A one-dimensional cluster A₃B₂ with contact forces

The real line holds three bosons A of mass 2 and two bosons B of mass 5. H = Σpᵢ²/2mᵢ + Σgᵢⱼδ(xᵢ − xⱼ) over ten pairs (ħ = 1), where g(AA) = −4, g(AB) = −1 and g(BB) = −2. Is A₃B₂ stable, and where is the bottom E of its spectrum?

Decimal bounds, including those on the margin of stability, are rounded outwards (lower ones down, upper ones up). Percentages come from the printed bounds.

A pair of reduced mass μ has the cusp exp(−κ|x|), with κ = −μg: κ(AA) = 4 × 1 = 4, κ(AB) = 1 × 10/7 = 10/7 and κ(BB) = 2 × 5/2 = 5. So A₂ is bound at −½ × 4 × 4 = −8, AB is bound at −½ × 10/7 × 1 = −5/7 and B₂ is bound at −½ × 5 × 2 = −5.

Hall–Post: the internal kinetic energy is the sum of the pairs' relative ones with weights (mᵢ + mⱼ)/16, and each weight divides that pair's energy. That gives E ≥ −3 × 8/(1/4) − 6 × (5/7)/(7/16) − 5/(5/8) = −5576/49 ≥ −113.7960.

Barta: E is at least the least Hψ/ψ of any positive ψ. The product ψ of the ten cusps cancels every δ, and decays in each gap at the rate a = Σκ of the pairs spanning it. With vᵢ = −∂ᵢ ln ψ/mᵢ, the six orderings up to reflection have
ordering | a | v | Hψ/ψ = −Σ½mv² | probability
AAABB | 76/7, 96/7, 60/7, 65/7 | −38/7, −10/7, 18/7, −1/7, 13/7 | −1444/49 − 100/49 − 324/49 − 5/98 − 845/98 = −2293/49 | 0.3688
AABAB | 76/7, 96/7, 121/7, 65/7 | −38/7, −10/7, −5/7, 4, 13/7 | −1444/49 − 100/49 − 125/98 − 16 − 845/98 = −2813/49 | 0.1829
AABBA | 76/7, 96/7, 121/7, 76/7 | −38/7, −10/7, −5/7, 9/7, 38/7 | −1444/49 − 100/49 − 125/98 − 405/98 − 1444/49 = −3253/49 | 0.1564
ABAAB | 76/7, 121/7, 121/7, 65/7 | −38/7, −9/7, 0, 4, 13/7 | −1444/49 − 405/98 − 16 − 845/98 = −2853/49 | 0.1451
ABABA | 76/7, 121/7, 121/7, 76/7 | −38/7, −9/7, 0, 9/7, 38/7 | −1444/49 − 405/98 − 405/98 − 1444/49 = −3293/49 | 0.0620
BAAAB | 65/7, 121/7, 121/7, 65/7 | −13/7, −4, 0, 4, 13/7 | −845/98 − 16 − 16 − 845/98 = −2413/49 | 0.0848
The least value, in ABABA, proves E ≥ −3293/49 ≥ −67.2041. The probabilities go as 1/Πa, halved for ABABA and BAAAB with no separate mirror image, and averaging with their unrounded values gives E ≤ −54.9327.

The v need not be a gradient. Squaring ∂ᵢ + mᵢvᵢ proves E ≥ −max Σ½mv² whenever the separation speeds of two neighbours, before and after their exchange, add up to at least −2g: 8 for AA, 2 for AB and 4 for BB. The optimum rounds to this, with v reversed and negated in mirror images.
ordering | v | Σ½mv²
AAABB | −5.99, −1.99, 2.01, 0.19, 2.19 | 55.9608
AABAB | −5.57, −1.57, −0.55, 3.27, 2.1 | 55.96395
AABBA | −5.27, −1.27, −0.61, 1.39, 4.56 | 55.9399
ABAAB | −5.17, −1.36, −0.38, 3.62, 2.12 | 55.8377
ABABA | −4.84, −1.34, 0, 1.34, 4.84 | 55.8292
BAAAB | −2.19, −4, 0, 4, 2.19 | 55.9805
In AAABB, for instance, AA has 2 × 4 = 8, AB has −1.82 + 3.82 = 2 with AABAB and BB has 2 × 2 = 4. Hence E ≥ −55.9805.

For an upper bound, let the rate in a gap depend freely on the two groups that it separates: a = 10.8 for A–A₂B₂, 10.4 for B–A₃B, 14.3 for A₂–AB₂, 17.5 for AB–A₂B and 10.6 for B₂–A₃.
ordering | probability | v | Σ½mv² | contacts Σga
AAABB | 0.3145 | −5.4, −1.75, 1.85, 0.04, 2.08 | 46.47 | −43.2 − 57.2 − 10.6 − 20.8 = −131.8
AABAB | 0.1905 | −5.4, −1.75, −0.64, 3.55, 2.08 | 56.67 | −43.2 − 14.3 − 17.5 − 10.4 = −85.4
AABBA | 0.1835 | −5.4, −1.75, −0.64, 1.34, 5.4 | 66.90 | −43.2 − 14.3 − 35 − 10.8 = −103.3
ABAAB | 0.1557 | −5.4, −1.34, 0, 3.55, 2.08 | 57.07 | −10.8 − 17.5 − 70 − 10.4 = −108.7
ABABA | 0.0750 | −5.4, −1.34, 0, 1.34, 5.4 | 67.30 | −10.8 − 17.5 − 17.5 − 10.8 = −56.6
BAAAB | 0.0808 | −2.08, −3.55, 0, 3.55, 2.08 | 46.84 | −10.4 − 70 − 70 − 10.4 = −160.8
The unrounded entries give E ≤ −55.4433, and sums of 3, 8 and 24 such functions, with identical particles told apart and then symmetrized, give −55.5736, −55.6711 and −55.7087 (6.8 s).

Against E ≤ −55.7087, relative gaps are 104% for Hall–Post, 21% for Barta and 0.39% for the unrounded v, whose bound is −55.9274 (20 ms). Uncertified, the optimum's multipliers (and the trial state) give probability 0.272 (0.290) to AAABB, 0.218 (0.203) to AABBA and 0.190 (0.188) to AABAB, the trial state's three likeliest orderings, while ⟨δ⟩ is 5.89 (5.86) for AA, 4.70 (4.67) for AB and 6.49 (6.48) for BB.

The same bound on the fragments gives thresholds of at least −39.0051 for B + A₃B, −37 for B₂ + A₃, at least −21.9897 for A + A₂B₂, at least −15.6019 for A₂ + AB₂ and at least −11.7450 for AB + A₂B. So A₃B₂ is stable, by at least 16.7036, or about 30% of |E|.